Bk²²⁺ with a weaker or stronger exclusion principle

The berkelium ion Bk²²⁺ has 75 electrons and a fixed nucleus, with H = Σᵢ(−½∇ᵢ² − 97/rᵢ) + W (continuum, nonrelativistic, atomic units), where W sums 1/rᵢⱼ over 2775 pairs. Suppose that the electrons were fermions with g spin states: g = 2 is the real case, and g = 75 has the same lowest energy as bosons. Bound the lowest energy E(g) for g = 1, 2, 5, 8, 12 and 75.

Bounds on energies and on their ratios are rounded outwards (lower ones down, upper ones up). Gaps and percentages come from the printed numbers.

Without W, shell n holds gn² particles at −4704.5/n²:

g | shell populations | Σ 1/(2n²) | E(g) ≥
1 | 1, 4, 9, 16, 25, 20 | 25/9 | −26137
2 | 2, 8, 18, 32, 15 | 43/10 | −40459
5 | 5, 20, 45, 5 | 245/32 | −72038
8 | 8, 32, 35 | 179/18 | −93568
12 | 12, 48, 15 | 77/6 | −120749
75 | 75 | 75/2 | −352838

Smearing the 75 electrons to Gaussians of width s lowers their repulsion, and their difference from a screening charge (charges q shaped like exp(−r²/a²)) has a positive Coulomb energy. Dropping that square gives Onsager's inequality W ≥ Σᵢu(rᵢ) − D, with u(r) = maxₛ[Σq erf(r/√(a² + s²))/r − 1/(√(2π)s)] and D = ΣΣqq′/√(π(a² + a′²)). That leaves independent electrons, whose lowest levels we add up. This holds for every g, with g(2l + 1) places in each level of −½∇² − 97/r + u.

For g = 1, (q, a) = (2.9, 0.031), (10.9, 0.1), (28.9, 0.29), (32, 0.74) gives D ≤ 6088.31 and, per electron, the lower bounds 1s −4360.97, 2s −879.37, 2p³ −869.02, 3s −284.69, 3p³ −278.32, 3d⁵ −265.73, 4s −108.05, 4p³ −104.34, 4d⁵ −97.08, 4f⁷ −86.71, 5s −45.55, 5p³ −43.48, 5d⁵ −39.45, 5f⁷ −33.71, 5g⁹ −26.44, 6s −22.08, 6p³ −21.01, 6d⁵ −18.95, 6f⁷ −16.13, 7s −12.85, 6g³ −12.80, so E(1) ≥ −13000.33 − 6088.31 ≥ −19089. Hartree–Fock for 1s 2s 2p³ 3s 3p³ 3d⁵ 4s 4p³ 4d⁵ 4f⁷ 5s 5p³ 5d⁵ 5f⁷ 5g⁹ 6s 6p³ 6d⁵ 6f⁷ 6g³ 7s gives E(1) ≤ −18883.

For g = 2, (q, a) = (3.3, 0.02), (13.1, 0.072), (32, 0.21), (26.5, 0.51) gives D ≤ 9699.84 (the unrounded sum of self-energies near 217, 951, 1945, 549 and cross terms near 653, 565, 193, 2131, 761, 1735) and, per electron, the lower bounds 1s² −4171.35, 2s² −753.07, 2p⁶ −732.49, 3s² −209.61, 3p⁶ −199.00, 3d¹⁰ −178.68, 4s² −69.40, 4p⁶ −64.30, 4d¹⁰ −54.62, 4f¹⁴ −41.11, 5s² −29.10, 5p⁶ −26.90, 5d⁷ −22.89, so E(2) ≥ −19669.97 − 9699.84 ≥ −29370. Hartree–Fock for [Xe] 4f¹⁴ 5d⁷ gives E(2) ≤ −28933.

For g = 5, (q, a) = (3.8, 0.012), (15.3, 0.044), (40.3, 0.14), (15.6, 0.31) gives D ≤ 18114.24 and, per electron, the lower bounds 1s⁵ −3787.07, 2s⁵ −540.40, 2p¹⁵ −497.49, 3s⁵ −113.58, 3p¹⁵ −97.57, 3d²⁵ −68.22, 4s⁵ −38.94, so E(5) ≥ −33031.35 − 18114.24 ≥ −51146. Hartree–Fock for 1s⁵ 2s⁵ 2p¹⁵ 3s⁵ 3p¹⁵ 3d²⁵ 4s⁵ gives E(5) ≤ −50133.

For g = 8, (q, a) = (3.3, 0.0089), (5, 0.02), (27.1, 0.053), (39.3, 0.19) gives D ≤ 23207.46 and, per electron, the lower bounds 1s⁸ −3535.32, 2s⁸ −448.99, 2p²⁴ −390.24, 3s⁸ −94.33, 3p²⁴ −77.59, 3d³ −50.83, so E(8) ≥ −44009.53 − 23207.46 ≥ −67217. Hartree–Fock for 1s⁸ 2s⁸ 2p²⁴ 3s⁸ 3p²⁴ 3d³ gives E(8) ≤ −65778.

For g = 12, (q, a) = (4.6, 0.0086), (7.5, 0.019), (41.9, 0.061), (20.6, 0.2) gives D ≤ 31497.71 and, per electron, the lower bounds 1s¹² −3242.41, 2s¹² −335.20, 2p³⁶ −264.16, 3s¹² −74.71, 3p³ −59.07, so E(12) ≥ −53514.81 − 31497.71 ≥ −85013. Hartree–Fock for 1s¹² 2s¹² 2p³⁶ 3s¹² 3p³ gives E(12) ≤ −82988.

For g = 75, (q, a) = (2.6, 0.0048), (19.1, 0.01), (38.2, 0.019), (15, 0.036) gives D ≤ 123111.17 (the unrounded sum of self-energies near 562, 14554, 30640, 2493 and cross terms near 5052, 5719, 1212, 38344, 8652, 15884) and, per electron, the lower bounds 1s⁷⁵ −1236.06, so E(75) ≥ −92704.50 − 123111.17 ≥ −215816. Hartree–Fock for 1s⁷⁵ gives E(75) ≤ −207648. By hand, 75 copies of exp(−ζr) with ζ = 97 − 5 × 74/16 = 73.875 give −75ζ²/2 ≤ −204656.

Each gap, split by evaluating the steps in the determinant, against its exchange and self-interaction energy X (uncertified):

g | gap | gap/upper bound's size | smearing loss | dropped square | the rest | X | gap/X
1 | 206 | 1.1% | 76 | 128 | 2 | 357 | 0.58
2 | 437 | 1.5% | 190 | 244 | 3 | 451 | 0.97
5 | 1013 | 2.0% | 449 | 557 | 7 | 623 | 1.6
8 | 1439 | 2.2% | 629 | 800 | 10 | 713 | 2.0
12 | 2025 | 2.4% | 864 | 1145 | 16 | 836 | 2.4
75 | 8168 | 3.9% | 3144 | 4961 | 63 | 1645 | 5.0

Thomas–Fermi theory would make E proportional to g^(2/3), which ratios of the bounds can test.

g | (g/2)^(2/3) | E(g)/E(2), certified | that scaling is
1 | 0.630 | 0.642 to 0.660 | too small
5 | 1.842 | 1.706 to 1.768 | too large
8 | 2.520 | 2.239 to 2.324 | too large
12 | 3.302 | 2.825 to 2.939 | too large
75 | 11.204 | 7.070 to 7.460 | too large

So the exclusion principle costs Bk²²⁺ between 178278 and 186883 hartree.